A characteristic polynomial for the quantum dimer model on an open ladder of four rungs

The bonds ⟨ij⟩ are 1–2, 1–3, 2–4, 3–4, 3–5, 4–6, 5–6, 5–7, 6–8, 7–8. The states are the coverings of all sites by disjoint bonds. Each way of re-pairing two dimers has amplitude −t, and adds v to the energy of the covering that allows it. Enclose the lowest eigenvalue E₀ for
  (a) t = 1; v = 2
  (b) t = 2; v = 5
  (c) t = 3; v = 5

Bounds are rounded outwards (lower ones down, upper ones up). Percentages come from the rounded numbers as printed.

(a) No off-diagonal element is positive, so by Perron–Frobenius some ground state is nonnegative and has every symmetry. Up to the site permutations (1 2)(3 4)(5 6)(7 8) and (1 7)(2 8)(3 5)(4 6), the amplitudes (with their weights) are ψ₁ on [1–2 3–4 5–6 7–8] (1), ψ₂ on [1–2 3–4 5–7 6–8] (2), ψ₃ on [1–2 3–5 4–6 7–8] (1), ψ₄ on [1–3 2–4 5–7 6–8] (1). The weight w counts the configurations that share an amplitude. H is symmetric for the squared norm Σ wψ², and ⟨H⟩ = Σ wψ(Hψ)/Σ wψ². On the amplitudes, H acts as
  (Hψ)₁ = 6ψ₁ − 2ψ₂ − ψ₃
  (Hψ)₂ = −ψ₁ + 4ψ₂ − ψ₄
  (Hψ)₃ = −ψ₁ + 2ψ₃
  (Hψ)₄ = −2ψ₂ + 4ψ₄
The sums of the principal minors, size by size, are 6 + 4 + 2 + 4 = 16; 22 + 11 + 24 + 8 + 14 + 8 = 87; 40 + 76 + 44 + 28 = 188; 138. So q(x) = det(x − H) = x⁴ − 16x³ + 87x² − 188x + 138.

Expand about a whole number just below the spectrum: q(1 + u) = u⁴ − 12u³ + 45u² − 58u + 22. The roots u are real because H is Hermitian, and positive because the signs alternate. With cₖ the coefficient of uᵏ, Σ 1/u = −c₁/c₀ and Σ 1/u² = (c₁² − 2c₀c₂)/c₀², and each sum exceeds the term of the lowest root. Σ 1/u = 29/11 gives E₀ ≥ 1.3793 (Newton's step), and Σ 1/u² = (58² − 2·22·45)/22² gives E₀ ≥ 1 + 22/√1384 ≥ 1.5913. The quotient of the sums is a weighted mean of the roots, so E₀ ≤ 1 + 58·22/1384 ≤ 1.9220. The trial state ψ = (3, 2, 9, 2) has Hψ = (5, 3, 15, 4) and ⟨H⟩ = (15 + 12 + 135 + 8)/(9 + 8 + 81 + 4) = 5/3 ≤ 1.6667.

Hence 1.5913 ≤ E₀ ≤ 1.6667, a gap of 23% of the trial energy's depth below the best unsymmetrized configuration (at 2). Numerically (uncertified) E₀ ≈ 1.6647, so the lower bound has 97% of the slack.

(b) Now
  (Hψ)₁ = 15ψ₁ − 4ψ₂ − 2ψ₃
  (Hψ)₂ = −2ψ₁ + 10ψ₂ − 2ψ₄
  (Hψ)₃ = −2ψ₁ + 5ψ₃
  (Hψ)₄ = −4ψ₂ + 10ψ₄
The minors add to 15 + 10 + 5 + 10 = 40; 142 + 71 + 150 + 50 + 92 + 50 = 555; 670 + 1300 + 710 + 460 = 3140; 6132. So q(x) = x⁴ − 40x³ + 555x² − 3140x + 6132.

Now q(4 + u) = u⁴ − 24u³ + 171u² − 364u + 148. Σ 1/u = 91/37 gives E₀ ≥ 4.4065, and Σ 1/u² = (364² − 2·148·171)/148² gives E₀ ≥ 4 + 148/√81880 ≥ 4.5172. Their quotient gives E₀ ≤ 4 + 364·148/81880 ≤ 4.6580. The trial state ψ = (2, 1, 9, 1) has Hψ = (8, 4, 41, 6) and ⟨H⟩ = (16 + 8 + 369 + 6)/(4 + 2 + 81 + 1) = 399/88 ≤ 4.5341.

Hence 4.5172 ≤ E₀ ≤ 4.5341, a gap of 3.6% of the trial energy's depth below the best unsymmetrized configuration (at 5). Numerically E₀ ≈ 4.5281, so the lower bound has 64% of the slack.

(c) Now
  (Hψ)₁ = 15ψ₁ − 6ψ₂ − 3ψ₃
  (Hψ)₂ = −3ψ₁ + 10ψ₂ − 3ψ₄
  (Hψ)₃ = −3ψ₁ + 5ψ₃
  (Hψ)₄ = −6ψ₂ + 10ψ₄
The minors add to 15 + 10 + 5 + 10 = 40; 132 + 66 + 150 + 50 + 82 + 50 = 530; 570 + 1050 + 660 + 410 = 2690; 4512. So q(x) = x⁴ − 40x³ + 530x² − 2690x + 4512.

Now q(3 + u) = u⁴ − 28u³ + 224u² − 482u + 213. Σ 1/u = 482/213 gives E₀ ≥ 3.4419, and Σ 1/u² = (482² − 2·213·224)/213² gives E₀ ≥ 3 + 213/√136900 ≥ 3.5756. Their quotient gives E₀ ≤ 3 + 482·213/136900 ≤ 3.7500. The trial state ψ = (5, 4, 11, 4) has Hψ = (18, 13, 40, 16) and ⟨H⟩ = (90 + 104 + 440 + 64)/(25 + 32 + 121 + 16) = 349/97 ≤ 3.5980.

Hence 3.5756 ≤ E₀ ≤ 3.5980, a gap of 1.6% of the trial energy's depth below the best unsymmetrized configuration (at 5). Numerically E₀ ≈ 3.5939, so the lower bound has 82% of the slack.